Proving the ground-state spin of a five-site cluster with seven bonds as a hopping varies

The five sites have one orbital each, and the seven bonds are 1–2–3–4–5, 2–4, 2–5 and 3–5. The Hamiltonian is H = −t Σ hᵢⱼ + U Σ nᵢ↑nᵢ↓ + V Σ (nᵢ − 1)(nⱼ − 1), where hᵢⱼ = Σσ (c†ᵢσ cⱼσ + h.c.) hops along a bond. Here t = −1, U = 4 and V = 2 on the bonds, so energies are in units of |t|.

Let H(λ) be this Hamiltonian with the hopping on 3–4 multiplied by λ. E(S) is the finite model's lowest energy with four electrons and total spin S. Which spin is lowest at each point of 0.2 ≤ λ ≤ 2?

Lower bounds are rounded down, intervals where the spin is proved are rounded inwards, and those that contain a crossing outwards. Percentages come from the printed intervals.

Values on a grid prove nothing in between, but each E is a minimum of functions linear in λ, and so is concave. It therefore lies above the chord through any two lower bounds, between their points, and below the straight line ⟨H(λ)⟩ of any one trial state, whose slope is that state's hopping energy on the scaled bonds per unit λ. The lower bounds below come from verified Cholesky factorizations (the numbers of multiplets are 50 for S = 0 and 45 for S = 1; 0.1 s in all), and the lines from the lowest state at each point, rounded upwards.

λ | E(0) ≥ | line above E(0) | E(1) ≥ | line above E(1) | other spins ≥
0.2 | −4.8511 | −5.0686 + 1.088λ | −4.3873 | −4.3138 − 0.3672λ | −2.7558
0.535 | −4.5161 | −4.9878 + 0.8819λ | −4.5198 | −4.2933 − 0.4231λ | −2.8842
0.6 | −4.4610 | −4.9474 + 0.8109λ | −4.5476 | −4.2873 − 0.4337λ | −2.9108
1 | −4.3227 | −3.764 − 0.5586λ | −4.7339 | −4.2365 − 0.4973λ | −3.0862
1.5 | −4.9467 | −2.3979 − 1.699λ | −5.0016 | −4.143 − 0.5723λ | −3.3351
1.547 | −5.0273 | −2.349 − 1.7312λ | −5.0286 | −4.1328 − 0.579λ | −3.3602
2 | −5.8519 | −2.0979 − 1.8769λ | −5.3051 | −4.0241 − 0.6404λ | −3.6167

The lines above E(1) from λ = 1 and 1.5 meet at λ ≈ 1.24667, at a height of −4.8565. The nearest rival chord, under E(0), is at −4.6305 there and clears both ends too, so S = 1 on that whole interval. Between λ = 2 and 1.547, the chord under E(1) minus the line −2.0979 − 1.8769λ above E(0) goes from 0.5466 to −0.0271357, which gives S = 0 from 2 down to 1.569. The points were chosen one at a time, each near the middle of a long stretch that was still open. Using every interval's chords and the lines from its two ends, they decide this much:

point added | proved | share of the range left open
0.2 and 2 | S = 0 on (0.2, 0.49) and (1.61, 2) | 62%
1 | S = 0 on (0.2, 0.5) and (1.59, 2); S = 1 on (0.65, 1.39) | 19%
1.5 | S = 0 on (0.2, 0.5) and (1.56, 2); S = 1 on (0.65, 1.54) | 9.4%
0.6 | S = 0 on (0.2, 0.528) and (1.551, 2); S = 1 on (0.539, 1.544) | 1.0%
0.535 | S = 0 on (0.2, 0.532) and (1.551, 2); S = 1 on (0.533, 1.544) | 0.44%
1.547 | S = 0 on (0.2, 0.532) and (1.5483, 2); S = 1 on (0.5325, 1.5479) | 0.050%

The singlet and the triplet cross somewhere in 0.5320 ≤ λ ≤ 0.5325. At λ = 0.535 their lines' slopes are 0.8819 and −0.4231, so raising λ favours the triplet. The triplet and the singlet cross somewhere in 1.5479 ≤ λ ≤ 1.5483. At λ = 1.547 their lines' slopes are −0.579 and −1.7312, so raising λ favours the singlet.